A ground-state mean from energy bounds: the cluster model in a field on a tetrahedron

Each site has a spin ½ with Pauli matrices X, Y, Z, and a string is a product of these. Enclose ⟨O⟩ in any ground state, for
  (a) H = −X₁Z₂Z₃Z₄ − Z₁X₂Z₃Z₄ − Z₁Z₂X₃Z₄ − Z₁Z₂Z₃X₄ − 3X₁ − 3X₂ − 3X₃ − 3X₄
    O = X₁ + X₂ + X₃ + X₄
  (b) H = −X₁Z₂Z₃Z₄ − Z₁X₂Z₃Z₄ − Z₁Z₂X₃Z₄ − Z₁Z₂Z₃X₄ − 2Y₁ − 2Y₂ − 2Y₃ − 2Y₄
    O = Y₁ + Y₂ + Y₃ + Y₄
  (c) H = −2X₁Z₂Z₃Z₄ − 2Z₁X₂Z₃Z₄ − 2Z₁Z₂X₃Z₄ − 2Z₁Z₂Z₃X₄ − Y₁ − Y₂ − Y₃ − Y₄
    O = X₁Z₂Z₃Z₄

Bounds are rounded outwards (lower ones down, upper ones up). Percentages come from the rounded numbers as printed.

(a) For an upper bound, take these blocks side by side (unnormalized, with Z = 1 on ↑):
  |↑⟩ + |↓⟩ on site 1, with ⟨X₁⟩ = 1, ⟨Z₁⟩ = 0
  7|↑↑↑⟩ + 6|↑↑↓⟩ + 6|↑↓↑⟩ + 7|↑↓↓⟩ + 6|↓↑↑⟩ + 7|↓↑↓⟩ + 7|↓↓↑⟩ + 6|↓↓↓⟩ on sites 2, 3 and 4, with ⟨X₂⟩ = ⟨X₃⟩ = ⟨X₄⟩ = 84/85, ⟨X₂Z₃Z₄⟩ = ⟨Z₂X₃Z₄⟩ = ⟨Z₂Z₃X₄⟩ = 0, ⟨Z₂Z₃Z₄⟩ = 13/85
A term's mean is the product of its parts' means in the blocks. This gives ⟨H⟩ = −13/85 − 3 − 3·(84/85) − 3·(84/85) − 3·(84/85) = −1024/85 ≤ −12.0470.

If K = H + λO has ⟨K⟩ ≥ L in every state, then in a ground state λ⟨O⟩ is at least L minus the trial energy.

For λ = 3/2, K = −X₁Z₂Z₃Z₄ − Z₁X₂Z₃Z₄ − Z₁Z₂X₃Z₄ − Z₁Z₂Z₃X₄ − (3/2)X₁ − (3/2)X₂ − (3/2)X₃ − (3/2)X₄. On any set of mutually anticommuting strings P, Σ⟨P⟩² ≤ 1, because the operator Σ⟨P⟩P has the mean Σ⟨P⟩² and squares to that same number. These inequalities can be added with weights. The weighted sets
  1 × {Z₁Z₂Z₃X₄, X₁}
  1 × {Z₁Z₂X₃Z₄, X₄}
  1 × {Z₁X₂Z₃Z₄, X₃}
  1 × {X₁Z₂Z₃Z₄, X₂}
add up to ⟨X₁Z₂Z₃Z₄⟩² + ⟨Z₁X₂Z₃Z₄⟩² + ⟨Z₁Z₂X₃Z₄⟩² + ⟨Z₁Z₂Z₃X₄⟩² + ⟨X₁⟩² + ⟨X₂⟩² + ⟨X₃⟩² + ⟨X₄⟩² ≤ 4. By Cauchy–Schwarz, with each squared coupling divided by its coefficient in that sum,
  ⟨K⟩² ≤ 4·(1 + 1 + 1 + 1 + (9/4)/1 + (9/4)/1 + (9/4)/1 + (9/4)/1) = 52,
so ⟨O⟩ ≥ (−√52 + 12.047)/(3/2) ≥ 3.223.

From above we keep the trivial ⟨O⟩ ≤ 4.

Hence 3.223 ≤ ⟨O⟩ ≤ 4.000, which is 9.7% of [−4, 4]. Numerically (uncertified) ⟨O⟩ ≈ 3.922.

(b) For an upper bound, start from the state with Y₁ = Y₂ = Y₃ = Y₄ = 1. With c = cos θ and s = sin θ, U = exp(iθG/2) has U†PU = cP + i·sPG if P anticommutes with G. Apply U for
  G = X₁Z₂X₃Z₄, c₁ = 15/17, s₁ = −8/17
Only products of the fixed strings have nonzero means in the starting state, so ⟨X₁Z₂Z₃Z₄⟩ = ⟨Z₁X₂Z₃Z₄⟩ = ⟨Z₁Z₂X₃Z₄⟩ = ⟨Z₁Z₂Z₃X₄⟩ = −s₁ = 8/17, ⟨Y₁⟩ = ⟨Y₂⟩ = ⟨Y₃⟩ = ⟨Y₄⟩ = c₁ = 15/17. This gives ⟨H⟩ = −8/17 − 8/17 − 8/17 − 8/17 − 2·(15/17) − 2·(15/17) − 2·(15/17) − 2·(15/17) = −152/17 ≤ −8.9411.

For λ = 1/2, K = −X₁Z₂Z₃Z₄ − Z₁X₂Z₃Z₄ − Z₁Z₂X₃Z₄ − Z₁Z₂Z₃X₄ − (3/2)Y₁ − (3/2)Y₂ − (3/2)Y₃ − (3/2)Y₄. The weighted sets
  1 × {Z₁Z₂Z₃X₄, Y₁}
  1 × {Z₁Z₂X₃Z₄, Y₃}
  1 × {Z₁X₂Z₃Z₄, Y₂}
  1 × {X₁Z₂Z₃Z₄, Y₄}
add up to ⟨X₁Z₂Z₃Z₄⟩² + ⟨Z₁X₂Z₃Z₄⟩² + ⟨Z₁Z₂X₃Z₄⟩² + ⟨Z₁Z₂Z₃X₄⟩² + ⟨Y₁⟩² + ⟨Y₂⟩² + ⟨Y₃⟩² + ⟨Y₄⟩² ≤ 4. By Cauchy–Schwarz,
  ⟨K⟩² ≤ 4·(1 + 1 + 1 + 1 + (9/4)/1 + (9/4)/1 + (9/4)/1 + (9/4)/1) = 52,
so ⟨O⟩ ≥ (−√52 + 8.9411)/(1/2) ≥ 3.459.

For λ = −1/2, K = −X₁Z₂Z₃Z₄ − Z₁X₂Z₃Z₄ − Z₁Z₂X₃Z₄ − Z₁Z₂Z₃X₄ − (5/2)Y₁ − (5/2)Y₂ − (5/2)Y₃ − (5/2)Y₄. The weighted sets
  1 × {Z₁Z₂Z₃X₄, Y₁}
  1 × {Z₁Z₂X₃Z₄, Y₃}
  1 × {Z₁X₂Z₃Z₄, Y₂}
  1 × {X₁Z₂Z₃Z₄, Y₄}
add up to ⟨X₁Z₂Z₃Z₄⟩² + ⟨Z₁X₂Z₃Z₄⟩² + ⟨Z₁Z₂X₃Z₄⟩² + ⟨Z₁Z₂Z₃X₄⟩² + ⟨Y₁⟩² + ⟨Y₂⟩² + ⟨Y₃⟩² + ⟨Y₄⟩² ≤ 4. By Cauchy–Schwarz,
  ⟨K⟩² ≤ 4·(1 + 1 + 1 + 1 + (25/4)/1 + (25/4)/1 + (25/4)/1 + (25/4)/1) = 116,
so ⟨O⟩ ≤ (√116 − 8.9411)/(1/2) ≤ 3.659.

Hence 3.459 ≤ ⟨O⟩ ≤ 3.659, which is 2.5% of [−4, 4]. Numerically ⟨O⟩ ≈ 3.578.

(c) For an upper bound, start from the state with Z₁Z₂Z₃X₄ = Z₁Z₂X₃Z₄ = Z₁X₂Z₃Z₄ = X₁Z₂Z₃Z₄ = 1. Apply U for
  G = X₁Z₂X₃Z₄, c₁ = 15/17, s₁ = 8/17
Then ⟨X₁Z₂Z₃Z₄⟩ = ⟨Z₁X₂Z₃Z₄⟩ = ⟨Z₁Z₂X₃Z₄⟩ = ⟨Z₁Z₂Z₃X₄⟩ = c₁ = 15/17, ⟨Y₁⟩ = ⟨Y₂⟩ = ⟨Y₃⟩ = ⟨Y₄⟩ = s₁ = 8/17. This gives ⟨H⟩ = −2·(15/17) − 2·(15/17) − 2·(15/17) − 2·(15/17) − 8/17 − 8/17 − 8/17 − 8/17 = −152/17 ≤ −8.9411.

For λ = 1, K = −X₁Z₂Z₃Z₄ − 2Z₁X₂Z₃Z₄ − 2Z₁Z₂X₃Z₄ − 2Z₁Z₂Z₃X₄ − Y₁ − Y₂ − Y₃ − Y₄. The weighted sets
  7 × {Z₁Z₂Z₃X₄, Y₁}
  1 × {Z₁Z₂Z₃X₄, Y₂}
  1 × {Z₁Z₂X₃Z₄, Y₂}
  7 × {Z₁Z₂X₃Z₄, Y₃}
  5 × {Z₁X₂Z₃Z₄, Y₂}
  3 × {Z₁X₂Z₃Z₄, Y₄}
  4 × {X₁Z₂Z₃Z₄, Y₄}
add up to 4⟨X₁Z₂Z₃Z₄⟩² + 8⟨Z₁X₂Z₃Z₄⟩² + 8⟨Z₁Z₂X₃Z₄⟩² + 8⟨Z₁Z₂Z₃X₄⟩² + 7⟨Y₁⟩² + 7⟨Y₂⟩² + 7⟨Y₃⟩² + 7⟨Y₄⟩² ≤ 28. By Cauchy–Schwarz,
  ⟨K⟩² ≤ 28·(1/4 + 4/8 + 4/8 + 4/8 + 1/7 + 1/7 + 1/7 + 1/7) = 65,
so ⟨O⟩ ≥ (−√65 + 8.9411) ≥ 0.878.

For λ = −3/2, K = −(7/2)X₁Z₂Z₃Z₄ − 2Z₁X₂Z₃Z₄ − 2Z₁Z₂X₃Z₄ − 2Z₁Z₂Z₃X₄ − Y₁ − Y₂ − Y₃ − Y₄. The weighted sets
  4 × {Z₁Z₂Z₃X₄, Y₁}
  1 × {Z₁Z₂Z₃X₄, Y₂}
  5 × {Z₁Z₂X₃Z₄, Y₃}
  5 × {Z₁X₂Z₃Z₄, Y₂}
  2 × {X₁Z₂Z₃Z₄, Y₁}
  1 × {X₁Z₂Z₃Z₄, Y₃}
  6 × {X₁Z₂Z₃Z₄, Y₄}
add up to 9⟨X₁Z₂Z₃Z₄⟩² + 5⟨Z₁X₂Z₃Z₄⟩² + 5⟨Z₁Z₂X₃Z₄⟩² + 5⟨Z₁Z₂Z₃X₄⟩² + 6⟨Y₁⟩² + 6⟨Y₂⟩² + 6⟨Y₃⟩² + 6⟨Y₄⟩² ≤ 24. By Cauchy–Schwarz,
  ⟨K⟩² ≤ 24·((49/4)/9 + 4/5 + 4/5 + 4/5 + 1/6 + 1/6 + 1/6 + 1/6) = 1594/15,
so ⟨O⟩ ≤ (√(1594/15) − 8.9411)/(3/2) ≤ 0.912.

Hence 0.878 ≤ ⟨O⟩ ≤ 0.912, which is 1.7% of [−1, 1]. Numerically ⟨O⟩ ≈ 0.894.